Two qubits with YY coupling, and two modes with rotating-wave and anisotropic coupling

With Pauli matrices X, Y, Z and untruncated oscillators a and b, in units of a's quantum,
H = 1.5(Z₁ + Z₂) + Y₁Y₂ + a†a + 1.5b†b + [(0.6(X₁ − X₂) − 0.6i(Y₁ − Y₂))a† + h.c.] + [(0.5X₂ + 0.25iY₂)b† + h.c.].
Bound the ground energy E from below, by sums of squares and by constraints on the ground state's moments.

Bounds are rounded outwards (lower ones down, upper ones up). Gaps and percentages come from the printed numbers, unless stated otherwise.

H is real and commutes with Z₁Z₂(−1)^(a†a + b†b). A Ritz state with up to 10 quanta gives E ≤ −3.52977823, which is S ≈ 0.368 below the uncoupled level at −3.162. Dropping the squares A†A with A = 0.6(X₁ − X₂) − 0.6i(Y₁ − Y₂) + a and 1.5A†A with A = (1/3)X₂ + (1/6)iY₂ + b leaves −989/600 + 0.78Z₁ + (71/75)Z₂ + 0.72X₁X₂ + 1.72Y₁Y₂, so E ≥ −4.0941, a gap of 1.5 S.

Any other squares A†A may be dropped too, if what remains acts on the qubits alone. Letting A combine a, a†, b, b† and qubit operators of the same symmetry gives −3.7168, closing 67% of that gap. Further terms in A, the best pair first, with the runners-up in brackets:
Z₁Z₂a and Z₁Z₂a†: −3.5526, 96% closed (in their place, the pair with Z₂a would reach about −3.5676 and that with Z₁a −3.5892).
Z₁b and Z₁b†: −3.5459, 97% closed (in their place, the pair with Z₂a would reach about −3.5462 and that with Z₂b −3.5464).

Pruned and rounded, such a certificate is H = R + Σ Qᵢⱼvᵢ†vⱼ, with Q positive semidefinite and given by its lower triangle:
v = (X₂, iY₂, X₁Z₂, iY₁Z₂, a, a†, b, b†, Z₁Z₂a, Z₁Z₂a†),
Q = [0.969; −0.731, 0.835; −0.17, 0.02, 0.81; 0.48, −0.165, −0.731, 0.857; −0.535, 0.624, −0.014, −0.076, 0.477; −0.065, 0.024, 0.014, −0.076, 0.002, 0.033; 0.329, 0.126, 0.009, 0.087, 0.025, 0.084, 1.461; 0.171, −0.124, −0.009, 0.087, −0.084, −0.025, 0, 0.039; 0.08, 0.011, −0.608, 0.524, 0.027, −0.003, −0.025, −0.004, 0.461; 0.08, −0.011, −0.008, 0.076, 0.003, −0.027, 0.004, 0.025, −0.002, 0.029].
Expanding reproduces H's terms with oscillators, for example:
X₁a: 0.524 + 0.076 = 0.6
iY₁a: 0.608 − 0.008 = 0.6
X₂a: −0.535 − 0.065 = −0.6
iY₂a: −0.624 + 0.024 = −0.6
X₂b: 0.329 + 0.171 = 0.5
iY₂b: −0.126 − 0.124 = −0.25
a†a: 0.477 + 0.033 + 0.461 + 0.029 = 1
b†b: 1.461 + 0.039 = 1.5
X₁Z₂a: −0.014 + 0.014 = 0
iY₁Z₂a: 0.076 − 0.076 = 0
What remains is R = −3.572 + 0.038(Z₁ + Z₂) − 0.04(X₁X₂ − Y₁Y₂) + 0.054Z₁Z₂, whose lowest eigenvalue gives E ≥ −3.629. This short version closes 82% of the first gap.

Allowing every A that is linear in the oscillators is the same as minimizing ⟨H⟩ over moments of degree 2 with all ⟨A†A⟩ ≥ 0, and gives −3.5401. An eigenstate also has ⟨[H, O]⟩ = 0, which that optimum violates. Of the most violated cases, these four gain most, with shares from unrounded bounds:
[H, iY₁a] = −0.6 − 0.6Z₁ + 0.6iY₁X₂ + 0.6Y₁Y₂ + 3X₁a − iY₁a − 1.2(Z₁a² + Z₁a†a) has the mean 0.11. Imposed alone, it closes 13% of what is left.
[H, iY₁Z₂a] = −0.6Z₂ − 0.6iY₁X₂ − 0.6(Y₁Y₂ + Z₁Z₂) − 2X₂a + 3X₁Z₂a − iY₁Z₂a + 1.2i(Y₁X₂a² − Y₁X₂a†a) − 1.2(Y₁Y₂a² + Y₁Y₂a†a + Z₁Z₂a² + Z₁Z₂a†a) + 0.5i(Y₁X₂ab − Y₁X₂b†a) + Y₁Y₂ab + Y₁Y₂b†a has the mean −0.073. Imposed alone, it closes 7.1% of what is left.
[H, X₁a] = −0.6 − 0.6Z₁ + 0.6X₁X₂ − 0.6iX₁Y₂ − X₁a + 3iY₁a − 2iZ₁Y₂a + 1.2(Z₁a² − Z₁a†a) has the mean −0.095. Imposed alone, it closes 3.4% of what is left.
[H, iY₂a] = 0.6 + 0.6Z₂ − 0.6iX₁Y₂ − 0.6Y₁Y₂ + 3X₂a − iY₂a + 1.2(Z₂a² + Z₂a†a) − Z₂ab − Z₂b†a has the mean −0.056. Imposed alone, it closes 2.7% of what is left.
A ground state has ⟨O†[H, O]⟩ ≥ 0 as well, since O cannot lower its energy. The cases that limit the fourth moments are
O = a²: ⟨1.2(X₁a†²a − X₂a†²a) − 1.2i(Y₁a†²a − Y₂a†²a) + 2a†²a²⟩ ≤ 0.
O = ab: ⟨0.5X₂a†b†a + 0.25iY₂a†b†a + 0.6(X₁a†b†b − X₂a†b†b) − 0.6i(Y₁a†b†b − Y₂a†b†b) + 2.5a†b†ab⟩ ≤ 0.
O = b²: ⟨X₂b†²b + 0.5iY₂b†²b + 3b†²b²⟩ ≤ 0.

In the table O runs over the products whose commutator fits the degree, and ⟨Oᵢ†[H, Oⱼ]⟩ is a positive matrix.
constraints | moments | lower bound | gap/S | time
degree 2: squares | 65 | −3.5401 | 0.028 | 20 ms
and [H, O] | 65 | −3.5369 | 0.019 | 20 ms
and O†[H, O] | 65 | −3.5369 | 0.019 | 30 ms
degree 4: squares alone | 291 | −3.5401 | 0.028 | 0.3 s
and O†[H, O] for O = a², ab, b² | 291 | −3.53057 | 0.0022 | 0.2 s
and [H, O] | 291 | −3.53021 | 0.0012 | 0.2 s
and O†[H, O] | 291 | −3.52977855 | 8.7e-7 | 0.6 s
Squares of degree 4 alone gain nothing, as their quartic terms cannot cancel. The solver's residuals are bounded with the ground state's ‖aᵏψ‖ ≤ 2.4ᵏ and ‖bᵏψ‖ ≤ 0.5ᵏ, which follow from taking those powers for O. Maximizing ⟨H⟩ under the last row's constraints gives E ≤ −3.5247 with no trial state.

With ⟨H⟩ held below the Ritz bound, the sixth row encloses these moments of the equal mixture of ground states:
moment | first row's optimum (uncertified) | proved
⟨Z₁⟩ | −0.571 | [−0.597, −0.594]
⟨Z₂⟩ | −0.554 | [−0.579, −0.577]
⟨Y₁Y₂⟩ | −0.621 | [−0.607, −0.605]
⟨X₁a⟩ | −0.157 | [−0.143, −0.139]
⟨iY₁a⟩ | −0.694 | [−0.646, −0.642]
⟨X₂a⟩ | 0.176 | [0.145, 0.149]
⟨iY₂a⟩ | 0.674 | [0.630, 0.634]
⟨X₂b⟩ | −0.128 | [−0.1309, −0.1303]
⟨iY₂b⟩ | 0.151 | [0.1550, 0.1556]